Weighted clusters for the spin-1/2 Heisenberg model on the triangle-decorated square-octagon lattice, J = (0.3, 0.5, 0.2, 1)

Spins 1/2 sit on the infinite square-octagon lattice with an extra site joined to both ends of every bond. Its 2D cell has ten sites (A1 to A4, B1 to B4, C1, C2), and A4(0,−1) is A4 shifted by (0,−1) cells. Each cell's 18 bonds form four symmetry classes:
class 1, J₁ = 0.3: A1–A2, A1–A3, A2–A4, A3–A4 (original bonds, making squares)
class 2, J₂ = 0.5: A1–B1, A1–B4, A2–B1, A2–B3, A3–B2, A3–B4, A4–B2, A4–B3 (making octagons)
class 3, J₃ = 0.2: A1–A4(0,−1), A2–A3(−1,0) (original bonds, making dimers)
class 4, J₄ = 1: A1–C1, A2–C2, A3–C2(1,0), A4–C1(0,1) (making three-site paths)
H = Σ J Sᵢ·Sⱼ counts each bond once, with ħ = 1. Bound the ground-state energy per site, e.

Bounds are rounded outwards (lower ones down, upper ones up). Gaps and percentages come from the printed numbers.

Let c₁, c₂, c₃, c₄ be the means of ⟨S·S⟩ over each class. Then e = 0.12 c₁ + 0.4 c₂ + 0.04 c₃ + 0.4 c₄. Adding angular momenta shows 2c₄ ≥ −1 on a two-arm star (C1, A1, A4(0,−1)), 2c₂ + c₄ ≥ −5/4 on a three-arm star (A1, B1, B4, C1), c₃ + 2c₄ ≥ −3/4 on a triangle (A1, C1, A4(0,−1)) and c₁ + 2c₂ ≥ −3/4 on a triangle (A1, A2, B1). Multiplying by 0.12, 0.08, 0.04 and 0.12 and summing gives e ≥ −0.3400.

Any state bounds e from above. These repeat a unit along the given cell vectors, perhaps with commuting or disjoint gates on top, so that interval arithmetic can evaluate them on the infinite lattice.
optimized unit | repeated by | e ≤
ten unentangled spins | (1,0) (0,1) | −0.1616
ten spins with 18 commuting gates exp(−iθSᶻSᶻ), one a bond, in local axes | (1,0) (0,1) | −0.2757
one 10-site cluster | (1,0) (0,1) | −0.2845
one 10-site cluster joined by two 4-site gates | (1,0) (0,1) | −0.2948

For Anderson's cluster bound, spread one cell's total couplings, 1.2 for c₁, 4 for c₂, 0.4 for c₃ and 4 for c₄, over the matching terms in a cluster, to make an operator W. Averaged over its symmetry copies, ⟨W⟩ = 10e in the ground state, so e ≥ λ/10 for its lowest eigenvalue λ. The weights can be tuned, and other terms added with weights that cancel over equivalent places, since neither changes that average. These are six of 50 clusters tried with tuned weights, each the best trade-off of bound and simplicity in its size range, except V, picked as a weaker contrast:
I, A1 with its six neighbours: A1, A4(0,−1), C1, A2, A3, B1, B4
II, A1 with its six neighbours and two further sites: A1, A4(0,−1), C1, A2, A3, B1, B4, B2(0,−1), B3(0,−1)
III, C1 with its two neighbours and eight further sites: C1, A1, A4(0,−1), B1, B4, B2(0,−1), B3(0,−1), A2, A3, A2(0,−1), A3(0,−1)
IV, C1 with its two neighbours and ten further sites: C1, A1, A4(0,−1), A2, A3, A2(0,−1), A3(0,−1), A4, A1(0,−1), B1, B4, B2(0,−1), B3(0,−1)
V, a class-1 bond with eight of its nine neighbours and three further sites: A1, A2, A3, A4, B2, B3, B4, C1, C2, A3(−1,0), A4(0,−1), B3(0,−1), B4(−1,0)
VI, C1 with its two neighbours and twelve further sites: C1, A1, A4(0,−1), B1, B4, B2(0,−1), B3(0,−1), A2, A3, A2(0,−1), A3(0,−1), C2, C2(1,0), C2(0,−1), C2(1,−1)

The table has certified lower bounds on e, with the number of free weights in brackets. The gap is from a row's best bound to the best trial state's energy, relative to that energy's magnitude, 0.2948.
cluster | sites | bonds by class | equal weights | tuned weights | added pair terms | added four-site terms | gap | seconds
I | 7 | 2+4+1+2 | −0.3487 | −0.3153 (2) | none free | none free | 7.0% | <0.1
II | 9 | 2+6+1+2 | −0.3420 | −0.3036 (3) | −0.3015 (6) | −0.3012 (30) | 2.2% | 0.3
III | 11 | 4+8+1+2 | −0.3467 | −0.3009 (1) | none free | none free | 2.1% | 0.1
IV | 13 | 8+8+1+2 | −0.3679 | −0.3009 (2) | −0.3006 (4) | not run | 2.0% | 0.7
V | 13 | 4+8+2+4 | −0.3493 | −0.3323 (6) | −0.3304 (14) | not run | 12% | 1
VI | 15 | 4+8+1+6 | −0.3480 | −0.3006 (2) | −0.3002 (4) | not run | 1.8% | 9
On VI, tuned weights close 89% of the gap from −0.3480 and added pair terms 0.75%. The 11 sites of III beat the 13 of V by 0.0295.

Number the sites of III from 1 to 11. Each row's terms share its weight evenly.
for | terms | equal weight | mean in a ground state of that W | tuned weight
c₁ | 2–8, 2–9, 3–10, 3–11 | 1.2 | 0.120 | 1.2
c₂ | 2–4, 2–5, 3–6, 3–7 | 2 | −0.162 | 3.38
c₂ | 4–8, 5–9, 6–11, 7–10 | 2 | −0.701 | 0.62
c₃ | 2–3 | 0.4 | 0.242 | 0.4
c₄ | 1–2, 1–3 | 4 | −0.495 | 4
Equal weights let c₂ be −0.701 on 4–8 but −0.162 on the equivalent 2–4. Tuning gives these two terms the weights 0.16 and 0.85, and both means become −0.336 in a mixture of the tuned W's lowest states. For total Sᶻ = 1/2, 3/2, 5/2, 7/2, 9/2, W's lowest levels are −3.0081, −3.0079, −3.0079, −3.0079, −1.1575, and no other sector goes below the least of them. With these rounded weights, interval Cholesky factorization proves W ≥ −3.0081, so e ≥ −0.3009.

The best lower bound is the table's entry for VI with added pair terms, whose certificate isn't printed. So −0.3002 ≤ e ≤ −0.2948, which is 0.1332 to 0.1386 below the unentangled state's −0.1616. Diagonalizing 20 sites with periods (1,1) (1,−1) gives an uncertified −0.2981.
uncertified mean | optimum of cluster VI | best trial state | difference × coefficient in e
c₁ | 0.0741 | 0.0880 | 0.0017
c₂ | −0.3316 | −0.3288 | 0.0011
c₃ | 0.2001 | 0.1918 | −0.0003
c₄ | −0.4609 | −0.4538 | 0.0028
The last column adds up to 0.0053, which differs from cluster VI's gap of 0.0054 owing to rounding.

Retuning cluster III, without added terms, at other values of J₃ gives these bounds, beside its uncertified means:
J₃ | e ≥ | c₁ | c₂ | c₃ | c₄
−0.4 | −0.3265 | 0.06 | −0.32 | 0.23 | −0.47
−0.2 | −0.3176 | 0.07 | −0.32 | 0.22 | −0.47
0 | −0.3090 | 0.07 | −0.33 | 0.21 | −0.47
0.4 | −0.2933 | 0.09 | −0.35 | 0.18 | −0.45
0.6 | −0.2868 | 0.10 | −0.36 | 0.14 | −0.43
1 | −0.2804 | 0.12 | −0.38 | −0.01 | −0.35
Used as a trial state at another J₃, the original ground state has energy e + (0.2 c₃)(J₃ − 0.2), which can't be below that row's bound. Since e ≤ −0.2948, J₃ = 0.6 gives c₃ ≥ (−0.2868 + 0.2948)/0.08 ≥ 0.100.